Lower bounds from smaller clusters, for charges (+2, −1, +2, −1, −1) of masses (5, 5, 1, 1, 1)

Five point charges move in continuous three-dimensional space, with H = Σ pᵢ²/2mᵢ + Σᵢ<ⱼ qᵢqⱼ/rᵢⱼ and ħ = 1. Particles 1 to 5 have charges +2, −1, +2, −1, −1 and masses 5, 5, 1, 1, 1. E is the bottom of the spectrum, at zero total momentum, with identical particles symmetric in space. Labels such as 12 name groups of particles. Bound E by splitting H.

Bounds are rounded outwards (lower ones down, upper ones up). Gaps, and percentages of them, come from the printed numbers.

If H is split into pieces, E is at least the sum of their ground energies. An attraction −g/r with kinetic energy νk²/2, where the momentum k is conjugate to the separation, has the ground energy −g²/(2ν). An isolated pair has ν = 1/mᵢ + 1/mⱼ:
attracting pairs | g | ν | energy alone
12 | 2 | 0.4 | −5
14, 15 | 2 | 1.2 | −5/3
23 | 2 | 1.2 | −5/3
34, 35 | 2 | 2 | −1

Drop the repulsions (13, 24, 25, 45) and divide each particle's kinetic energy equally among its attractions. Rounded down, the pairs get ν₁₂ = 1/6; ν₁₄ = ν₁₅ = 17/30; ν₂₃ = 13/30; ν₃₄ = ν₃₅ = 5/6, so E ≥ −½[4/(1/6) + 2 × 4/(17/30) + 4/(13/30) + 2 × 4/(5/6)] ≥ −28.475. Better, particle 1 gives all to 12; 2 gives all to 12; 3 gives 0.6 to 23, 0.2 to 34 and 0.2 to 35; 4 gives 0.6 to 14 and 0.4 to 34; 5 gives 0.6 to 15 and 0.4 to 35. Then ν₁₂ = 0.4; ν₁₄ = ν₁₅ = ν₂₃ = ν₃₄ = ν₃₅ = 0.6, and E ≥ −½[4/0.4 + 5 × 4/0.6] ≥ −21.667.

At zero total momentum p₁ can be eliminated, and any combination Σcₙpₙ with cⱼ − cᵢ = 1 (and c₁ = 0) is conjugate to the separation of i and j. A semidefinite program picks
k₁₂ = p₂ + 0.574p₃ + 0.394p₄ + 0.394p₅, ν₁₂ = 0.377
k₁₄ = 0.085p₂ + 0.228p₃ + p₄ + 0.122p₅, ν₁₄ = 0.813
k₁₅ = 0.085p₂ + 0.228p₃ + 0.122p₄ + p₅, ν₁₅ = 0.813
k₂₃ = −0.109p₂ + 0.891p₃ + 0.171p₄ + 0.171p₅, ν₂₃ = 0.744
k₃₄ = −0.027p₂ − 0.454p₃ + 0.546p₄ − 0.075p₅, ν₃₄ = 0.967
k₃₅ = −0.027p₂ − 0.454p₃ − 0.075p₄ + 0.546p₅, ν₃₅ = 0.967
To three decimals, Σνk² is 0.399p₂² + 1.198p₃² + 1.199p₄² + 1.199p₅² + 0.399p₂·p₃ + 0.4p₂·p₄ + 0.4p₂·p₅ + 0.4p₃·p₄ + 0.4p₃·p₅ + 0.399p₄·p₅, and twice the kinetic energy is 0.4p₂² + 1.2p₃² + 1.2p₄² + 1.2p₅² + 0.4p₂·p₃ + 0.4p₂·p₄ + 0.4p₂·p₅ + 0.4p₃·p₄ + 0.4p₃·p₅ + 0.4p₄·p₅. Unrounded, the latter minus the former is positive semidefinite. So E ≥ −½[4/0.377 + 2 × 4/0.813 + 4/0.744 + 2 × 4/0.967] ≥ −17.050.

A triple can also keep part of a repulsion. Each takes a positive part of the kinetic form, which fixes its three ν (rounded here, with their shares of the isolated values; the rest of each is spent in triples that lack that pair). Its energy is at least inf (hφ)/φ for its Hamiltonian h and any φ > 0 (Barta). Here log φ is a polynomial of 255 terms in compactified distances, and Bernstein expansions verify the infimum. With optimized shares:
124 (and likewise 125): potential −0.53/r₁₂ − 1.1/r₁₄ + 1/r₂₄, with ν₁₂ = 0.1063 (27%), ν₁₄ = 0.4451 (37%), ν₂₄ = 0.1912 (16%). Its pair 14 alone would have −1.359, and the triple is above −1.3675.
123: potential −0.94/r₁₂ − 2/r₂₃ + 1.72/r₁₃, with ν₁₂ = 0.1858 (46%), ν₂₃ = 0.8067 (67%), ν₁₃ = 0.4687 (39%). Its pair 23 alone would have −2.479, and the triple is above −2.4952.
345: potential −0.84/r₃₄ − 0.84/r₃₅ + 1/r₄₅, with ν₃₄ = 0.6265 (31%), ν₃₅ = 0.6265 (31%), ν₄₅ = 0.0224 (1.1%). Its pair 34 alone would have −0.5631, and the triple is above −0.5672.
134 (and likewise 135): potential −0.9/r₁₄ − 1.16/r₃₄ + 1.14/r₁₃, with ν₁₄ = 0.6477 (54%), ν₃₄ = 0.9368 (47%), ν₁₃ = 0.0387 (3.2%). Its pair 34 alone would have −0.7182, and the triple is above −0.7241.
No attraction goes to 145, 234 or 235. So E ≥ −2 × 1.3675 − 2.4952 − 0.5672 − 2 × 0.7241 ≥ −7.246.

From above, 300 correlated Gaussians give E ≤ −6.567, in ball arithmetic. Relative to that energy:
pieces | E ≥ | gap | seconds
pairs, equal shares | −28.475 | 334% | –
pairs, tuned shares | −21.667 | 230% | –
pairs, mixed momenta | −17.050 | 160% | 0.04
triples | −7.246 | 10% | 84
Thus −7.246 ≤ E ≤ −6.567, from the row for triples. Triples close 94% of the gap that pairs leave.

The rest is uncertified. The triples' own trial energies add up to −7.197, so up to about 7.2% of their gap comes from bounding them, and the rest from the splitting. With the repulsions dropped, the best triples would give about −16.6. In the Gaussian state the repulsion is 1.65 (13), 1.26 (24, 25) and 0.494 (45), or 32% of the pairs' gap of 10.483. Each triple's mean in that state exceeds its bound. The last column is the loss, relative to |E|, of the best splitting without that triple and its copies.
triple | mean | excess, over all copies | loss without it
124 (×2) | −1.2861 | 0.1628 | 20%
123 | −2.3254 | 0.1698 | 25%
345 | −0.4295 | 0.1377 | 6.7%
134 (×2) | −0.6203 | 0.2076 | 30%

The relaxations' optimal ⟨1/r⟩, beside the Gaussian state's:
pairs | coupling | pairs' optimum | triples' optimum | Gaussians
12 | −2 | 5.31 | 3.9 | 4.96
13 | +4 | dropped | 0.50 | 0.413
14, 15 | −2 | 2.46 | 1.1 | 0.655
23 | −2 | 2.69 | 1.1 | 0.418
24, 25 | +1 | dropped | 0.52 | 0.631
34, 35 | −2 | 2.07 | 0.91 | 0.791
45 | +1 | dropped | 0.40 | 0.494